Relaxation rate of a kinetically constrained spin chain

In equilibrium the sites of an infinite chain independently hold 0 or 1, with probabilities 2/5 and 3/5. Site i is redrawn at rate 1 in the surroundings 0·00, 0·10, 0·11 and at rate 2 in the surroundings 1·11 (the dot is site i), and is frozen otherwise. Bound the generator's gap Δ.

All bounds are rounded outwards (lower ones down, upper ones up). The percentage width comes from the printed bounds, as does the percentage after “at least”, which is rounded down.

Minus the generator is H = Σhᵢ, where hᵢ = g(1 − average over site i), and the rate g depends on the context, which is written with a dot for that site. A site with 11 on its right is always mobile, so that string can spread to free any site, and only constants are invariant.

On 2 free sites (in parentheses) between fixed ones, the nonzero blocks of H are
0(00,01,10,11)00: [[6,−3,−3,0], [−2,5,0,−3], [−2,0,2,0], [0,−2,0,2]]/5, characteristic polynomial x(x − 1)(5x² − 10x + 2), eigenvalues 0, (5 − √15)/5, 1, (5 + √15)/5
0(00,10)01 (and 2 more with this spectrum): [[3,−3], [−2,2]]/5, eigenvalues 0, 1
0(00,01,11)10: [[3,−3,0], [−2,5,−3], [0,−2,2]]/5, characteristic polynomial x(25x² − 50x + 19), eigenvalues 0, (5 − √6)/5, (5 + √6)/5
0(00,01,10,11)11: [[3,−3,0,0], [−2,5,0,−3], [0,0,6,−6], [0,−2,−4,6]]/5, characteristic polynomial x(5x − 2)(5x² − 18x + 15), eigenvalues 0, 2/5, (9 − √6)/5, (9 + √6)/5
1(00,01,11)10: [[3,−3,0], [−2,8,−6], [0,−4,4]]/5, characteristic polynomial x(25x² − 75x + 38), eigenvalues 0, (15 − √73)/10, (15 + √73)/10
1(00,01,10,11)11: [[3,−3,0,0], [−2,8,0,−6], [0,0,6,−6], [0,−4,−4,8]]/5, characteristic polynomial x(25x³ − 125x² + 172x − 60), eigenvalues 0, 0.534, 1.53, 2.93

On 3 free sites, the slowest blocks of H are
0(000,001,010,011,100,101,110,111)00: [[9,−3,−3,0,−3,0,0,0], [−2,5,0,−3,0,0,0,0], [−2,0,5,0,0,0,−3,0], [0,−2,0,5,0,0,0,−3], [−2,0,0,0,5,−3,0,0], [0,0,0,0,−2,2,0,0], [0,0,−2,0,0,0,2,0], [0,0,0,−2,0,0,0,2]]/5, characteristic polynomial x(x − 1)(25x² − 35x + 4)(125x⁴ − 575x³ + 795x² − 329x + 20), eigenvalues 0, 0.0730, (7 − √33)/10, 0.593, 1, …
0(000,010,100,110)01: [[6,−3,−3,0], [−2,5,0,−3], [−2,0,2,0], [0,−2,0,2]]/5, characteristic polynomial x(x − 1)(5x² − 10x + 2), eigenvalues 0, (5 − √15)/5, 1, (5 + √15)/5
1(000,001,010,011,111)00: [[6,−3,−3,0,0], [−2,5,0,−3,0], [−2,0,2,0,0], [0,−2,0,8,−6], [0,0,0,−4,4]]/5, characteristic polynomial x(625x⁴ − 3125x³ + 4950x² − 2650x + 308), eigenvalues 0, 0.159, 0.778, 1.66, 2.40

Upper bounds. A test function Σₓe^(ikx)uₓ gives Δ ≤ f/S, its Dirichlet form over its variance, per site. Below, [w] is 1 where the string w occurs and 0 elsewhere. For u = [101010] at k = π, f sums probability × rate × |change|² over one direction of each move that contributes: 1010(1→0)00 432/78125 × 2/5 × 1; 10101(1→0)11 0.007465 × 4/5 × 1. S is the Fourier sum of the covariances at all distances, and both come from unrounded values. The best few distinct bounds from each length of string, with k the best multiple of π/2 or π/3 for each u:
u | mean | covariance at distance 0, 1, … | k | S | f | Δ ≤
[0] | 2/5 | 6/25 | 0 | 6/25 | 552/3125 | 92/125
[00] | 4/25 | 84/625, 24/625 | 0 | 132/625 | 372/3125 | 31/55
[10] | 6/25 | 114/625, −36/625 | π | 186/625 | 372/3125 | 2/5
[100] | 12/125 | 0.0868, −144/15625, −144/15625 | π | 0.086784 | 636/15625 | 53/113
[110] | 18/125 | 0.123, −324/15625, −324/15625 | π/2 | 2574/15625 | 1332/15625 | 74/143
[1010] | 36/625 | 0.0543, −0.00332, 0.0105, −0.00332 | π | 34596/390625 | 2664/78125 | 370/961
[01010] | 72/3125 | 0.0225, −0.000531, 0.00500, −0.000531, … | π | 0.03622 | 0.01917 | 0.530
[101010] | 216/15625 | 0.0136, −0.000191, 0.00313, −0.000191, … | π | 0.02224 | 0.008184 | 0.368
Optimizing u on 2, 3, 7, 9 sites (2, 4, 64, 256 parameters, 0.4 s) gives Δ ≤ 0.361, 0.288, 0.144, 0.135 at k = π, π, 2π/3, 2π/3.

Lower bounds. Let εₘ be the least nonzero level of m consecutive terms with the worst fixed boundary. Terms more than 2 apart commute, so their products are ≥ 0, and ‖h‖ ≤ 2. Squaring the block and adding its translates, as Knabe did, then gives Δ ≥ (mεₘ − 2² × 2)/(m − 2), which no length below makes positive. More flexibly, a semidefinite program makes Σᵢⱼhᵢhⱼ/(m − |i − j|) − γΣhᵢ/m + Y⊗1 − 1⊗Y ≥ 0 on the block, where Y acts on the excited states of m − 1 terms, within each class of strings that they connect. Over all translates Y cancels and only distant products are missing, so H² ≥ γH and Δ ≥ γ.
m | largest matrix | εₘ ≥ | that boundary | unknowns in Y | γ | seconds
3 | 8 | 0.0729 | 0…00 | 27 | fails (≈ −0.79) | 0.05
4 | 16 | 0.0269 | 1…00 | 139 | fails (≈ −0.26) | 0.07
5 | 32 | 0.0197 | 1…00 | 660 | 0.0144 | 0.3
6 | 64 | 0.0197 | 1…01 | 2917 | 0.0863 | 7
7 | 128 | 0.0213 | 1…01 | – | not run | 0.08
8 | 256 | 0.0217 | 1…01 | – | not run | 0.3

What mattered at m = 5. Each version of that inequality is limited by a worst block state (uncertified), whose products at distance 0, 1, … add up to about the best γ, in units of its energy. With Y = 0 it has 30, 7, 35, 19, 9% of its energy on successive terms, whereas Y forces equal shares.
version | % of its energy in the leading contexts | products by distance | γ
Y = 0 | 1·11: 59, 0·10: 18, 0·00: 15, 0·11: 8 | 1.588, −0.768, −1.294, 0.004, 0.0001 | none
no products beyond distance 2 | 1·11: 73, 0·00: 16, 0·11: 7, 0·10: 4 | 1.733, −0.529, −1.705 | none
full | 1·11: 52, 0·00: 21, 0·11: 15, 0·10: 12 | 1.5228, −0.6459, −0.9941, 0.0901, 0.0415 | 0.0144

So 0.0863 ≤ Δ ≤ 0.135, a width of 36% of the upper bound. The level ε₈ ≤ 0.0218, with ≈0, 1, 5, 18, 54, 7, 15, ≈0% of its energy on successive terms, lies at least 74% below Δ: the ends put it inside the bulk gap.